Rabi model with a Stark term and a Kerr term: lowest level of a sector

A doublet (σz = ±1, σ₊ = σ₋† = |↑⟩⟨↓|) couples to an untruncated oscillator a. In units of a's quantum,
H = a†a + 0.1σz − 0.1σz a†a + 0.5a†²a² + (a + a†)(σ₊ + σ₋).
Enclose the lowest energy E among the states that H connects to |0,↓⟩ (no quanta).

Bounds are rounded outwards (lower ones down, upper ones up). Gaps, misses and percentage errors come from the printed numbers.

aσ₊ annihilates |0,↓⟩, and a†σ₊ and a†σ₋ alternately generate |0,↓⟩, |1,↑⟩, |2,↓⟩, |3,↑⟩, |4,↓⟩, …. In this chain d(n) = ⟨n|H|n⟩ and β(n) = ⟨n−1|H|n⟩², counting sites from 0.
|2j,↓⟩: d(2j) = 2j − 0.1 + 0.1(2j) + 0.5(2j)(2j−1) = 2j² + 1.2j − 0.1, β(2j) = 2j.
|2j+1,↑⟩: d(2j+1) = (2j+1) + 0.1 − 0.1(2j+1) + 0.5(2j+1)(2j) = 2j² + 2.8j + 1, β(2j+1) = 2j+1.
Thus d = −0.1, 1, 3.1, 5.8, 10.3, 14.6, 21.5, 27.4, … and β = 0, 1, 2, 3, 4, 5, 6, 7, ….

For any weight q > 0, a link can lower the energy by at most qψ(n)² + (β/q)ψ(n−1)², by a completed square. So H ≥ diag R, with R(n) = d(n) − q(n) − β(n+1)/q(n+1) and q(0) = 0. The weights q(2j) = 1.6(2j) and q(2j+1) = 1.25(2j+1) give
R(2j) = 2j² + 1.2j − 0.1 − 1.6(2j) − 0.8 = 2j² − 2j − 0.9,
R(2j+1) = 2j² + 2.8j + 1 − 1.25(2j+1) − 0.625 = 2j² + 0.3j − 0.875.
So R = −0.9, −0.875, −0.9, 1.425, 3.1, … and E ≥ R(0) = −0.9.

Now keep sites 0 to 4 exact. For the tail, q(2j) = 2(2j) and q(2j+1) = 2(2j+1) give
R(2j) = 2j² + 1.2j − 0.1 − 2(2j) − 0.5 = 2j² − 2.8j − 0.6,
R(2j+1) = 2j² + 2.8j + 1 − 2(2j+1) − 0.5 = 2j² − 1.2j − 1.5.
Beyond site 4, R(n) ≥ R(5) = 4.1 ≥ x = −0.872, so there the pivots of H − x, eliminated inwards by p(n) = d(n) − x − β(n+1)/p(n+1), are at least q(n). From q(5) = 10, rounding down:
p(4): 11.172 − 5/10 → 10.672
p(3): 6.672 − 4/10.672 → 6.297
p(2): 3.972 − 3/6.297 → 3.495
p(1): 1.872 − 2/3.495 → 1.299
p(0): 0.772 − 1/1.299 → 0.002
All are positive, so E ≥ −0.872. The state ψ = (50, −39, 16, −4, 1) has Σψ² = 4294 and Σdψ² = −250 + 1521 + 793.6 + 92.8 + 10.3 = 2167.7, and the links subtract 2(1950√1 + 624√2 + 64√3 + 4√4) ≥ 5902.6, so ⟨H⟩ ≤ (2167.7 − 5902.6)/4294 ≤ −0.869.

The coupling lowers the level by S = d(0) − E ≈ 0.770. Each row is a separate certificate, whose pivots keep more digits than the worked ones.
last site kept | lower (pivots) | upper (chain cut there) | gap/S | time
1 | −1.40 (tail) | −0.69 | 0.92 | 3 ms
2 | −0.872 | −0.846 | 0.034 | 4 ms
3 | −0.8710 | −0.8688 | 0.0029 | 4 ms
4 | −0.870421 | −0.870347 | 9.6e-5 | 3 ms
5 | −0.8703954 | −0.8703937 | 2.2e-6 | 4 ms
6 | −0.870394640 | −0.870394619 | 2.7e-8 | 4 ms
(tail): set by the least R further out.

The bound −0.9 misses by 3.8% of S, of which 66% is ⟨R⟩ − R(0) and 34% the dropped squares. Uncertified, ⟨a†a⟩ ≈ 0.478 and ⟨σz⟩ ≈ −0.292.

Second-order perturbation theory about site 0 gives −0.1 − 1/1.1 ≈ −1.0091, which is too low by 18% of S. Fourth order adds (1/1.1²)(1/1.1 − 2/3.2) ≈ 0.2348, and the sum, −0.7743, is too high by 12% of S. Without the odd links (rotating-wave approximation) the lowest level is the unpaired |0,↓⟩, at −0.1, which is too high by 100% of S.

With the couplings scaled by λ, new round weights, and the miss and S taken from each row's upper bound:
λ | bound from the least R | E | its miss/S
0.25 | −0.16250 | [−0.15595, −0.15594] | 12%
0.5 | −0.3500 | [−0.3150, −0.3149] | 16%
1.5 | −1.900 | [−1.653, −1.652] | 16%
2 | −3.000 | [−2.602, −2.601] | 16%
3 | −5.500 | [−4.873, −4.872] | 13%